Consistent marginals for a spin-½ chain with XXZ, YZY, ZIZ and XX terms

Each site n ∈ ℤ has a spin ½, with Pauli matrices Xₙ, Yₙ, Zₙ, and

H = Σₙ [−XₙXₙ₊₁Zₙ₊₂ + 1.5 YₙZₙ₊₁Yₙ₊₂ − 0.75 (ZₙZₙ₊₂ + XₙXₙ₊₁)].

Bound the ground-state energy per site, e, by requiring a cluster's density matrix to look translation invariant.

Gaps and percentages come from the printed, rounded numbers, unless stated otherwise.

On sites 1, 2, 3, sharing each term equally among its copies gives

K = −X₁X₂Z₃ + (3/2) Y₁Z₂Y₃ − (3/4) Z₁Z₃ − (3/8) (X₁X₂ + X₂X₃),

whose translates add up to H. The sectors of K begin at −2.773 for even parity of the number of steps down from all spins up and −2.472 for odd. The lowest is a root of 128λ⁴ − 1048λ² + 216λ + 1091. So e ≥ −2.773 (bounds are verified and rounded outwards). Averaged over translations, the true state has the same reduced density matrix (marginal) on sites 1, 2 and on 2, 3, and minimizing ⟨K⟩ under that condition raises the bound to −2.576. To see what matters, each row below requires one more operator to have the same mean on all its copies in the cluster. Each was picked for its gain and simplicity, from up to 13 tried at that step.

operator | copies' means in the previous optimal density matrix | e ≥ | part of the full gain so far
Zₙ | 0.06, 0.64, 0.34 | −2.595 | 90%
XₙXₙ₊₁ | 0.39, 0.61 | −2.576 | 100%

The multipliers of these conditions add terms that cancel between translates. Rounded, they give the certificate

K′ = −X₁X₂Z₃ + 1.5 Y₁Z₂Y₃ − 0.75 Z₁Z₃ − 0.5 X₁X₂ − 0.25 X₂X₃ − Z₁ + 0.1 Z₂ + 0.9 Z₃.

On ↑↑↓, ↑↓↑, ↓↑↑, ↓↓↓ the matrix is [[−1.05, −0.25, 1.5, 0.5], [−0.25, −0.95, −1.5, 1.5], [1.5, −1.5, 2.75, −0.25], [0.5, 1.5, −0.25, −0.75]]. The sectors of K′ begin at −2.576 for even parity and −2.5792 for odd. So e ≥ −2.580. The last row's −2.576 uses the multipliers before rounding, in a separate certificate.

On sites 1…5, equal shares give −2.123, and equal marginals on 1…4 and on 2…5 give −1.937.

operator | copies' means in the previous optimal density matrix | e ≥ | part of the full gain so far | lost if only this row is dropped (from unrounded values)
XₙZₙ₊₁Xₙ₊₂ | 0.44, 0.84, 0.39 | −2.054 | 37% | 53%
Zₙ | 0.49, 0.43, 0.30, 0.58, 0.69 | −2.010 | 61% | 8%
YₙYₙ₊₁Xₙ₊₂Xₙ₊₃ | 0.22, 0.40 | −1.999 | 67% | 12%
YₙYₙ₊₂Zₙ₊₃ | −0.44, −0.30 | −1.990 | 72% | 5%
XₙXₙ₊₁Zₙ₊₂ | 0.17, 0.29, 0.28 | −1.983 | 75% | 4%
XₙXₙ₊₁ | 0.46, 0.35, 0.33, 0.36 | −1.978 | 78% | 2%

Rounded, the multipliers of these conditions give

K″ = −0.46 X₁X₂Z₃ − 0.27 X₂X₃Z₄ − 0.27 X₃X₄Z₅ + 0.5 Y₁Z₂Y₃ + 0.5 Y₂Z₃Y₄ + 0.5 Y₃Z₄Y₅ − 0.25 Z₁Z₃ − 0.25 Z₂Z₄ − 0.25 Z₃Z₅ − 0.11 X₁X₂ − 0.22 X₂X₃ − 0.21 X₃X₄ − 0.21 X₄X₅ − 0.1 X₁Z₂X₃ + 0.38 X₂Z₃X₄ − 0.28 X₃Z₄X₅ − 0.03 Z₁ − 0.06 Z₂ − 0.1 Z₃ + 0.09 Z₄ + 0.1 Z₅ − 0.29 Y₁Y₂X₃X₄ + 0.29 Y₂Y₃X₄X₅ − 0.14 Y₁Y₃Z₄ + 0.14 Y₂Y₄Z₅.

The sectors of K″ begin at −1.982 for even parity and −1.978 for odd. So e ≥ −1.982. The last row's −1.978 uses the multipliers before rounding, and the full −1.937 uses all the conditions, in separate certificates.

Matrix-product states of bond dimension χ give e ≤ −1.495 (χ = 2), −1.724 (χ = 4), −1.768 (χ = 8), −1.779 (χ = 16) and −1.785 (χ = 32). The best product state found has −1.135, so the correlation energy is about 0.650. The table's three lower bounds impose no condition, equal means for the terms of H, and equal marginals. The gap from the third to −1.785 is given relative to the correlation energy.

cluster | states | no condition | terms of H | marginals | gap | time
1, 2, 3 | 8 | −2.773 | −2.749 | −2.576 | 122% | 0.02 s
1…4 | 16 | −2.556 | −2.499 | −2.499 | 110% | 0.3 s
1…5 | 32 | −2.123 | −2.019 | −1.937 | 23% | 0.03 s
1…6 | 64 | −2.026 | −1.976 | −1.919 | 21% | 0.07 s
1…7 | 128 | −2.042 | −1.945 | −1.919 | 21% | 0.4 s

Hence −1.919 ≤ e ≤ −1.785. The lower bound comes from the marginals on sites 1…7, by a separate certificate that is not printed. On sites 1…7, operators outside H close 16% of the gap left at −1.945.

uncertified mean | optimum on 3 spins | on 7 | trial state
XₙXₙ₊₁Zₙ₊₂ | 0.206 | 0.189 | 0.187
YₙZₙ₊₁Yₙ₊₂ | −0.937 | −0.756 | −0.773
ZₙZₙ₊₂ | 0.627 | 0.366 | 0.283
XₙXₙ₊₁ | 0.658 | 0.427 | 0.302
Zₙ | 0.257 | 0.271 | 0.207

The optimum has entropy 0.73 bits on sites 1, 2, 3 but 1.53 on 1, 2, a drop that no translation-invariant state can have. On 1…7 the drop is 0.95 bits.

With coefficient g on O = XₙXₙ₊₁, equal marginals within sites 1…6 and freshly optimized trial states with χ ≤ 16 give:

g | e ≥ | e ≤ | product state | gap | ⟨O⟩ at the optimum | in the trial state
−0.375 | −1.798 | −1.698 | −1.125 | 17% | 0.216 | 0.137
−0.75 | −1.919 | −1.779 | −1.135 | 22% | 0.417 | 0.353
−1.125 | −2.096 | −1.952 | −1.408 | 26% | 0.519 | 0.535
−1.5 | −2.311 | −2.171 | −1.717 | 31% | 0.635 | 0.628
−2.25 | −2.853 | −2.696 | −2.391 | 51% | 0.787 | 0.779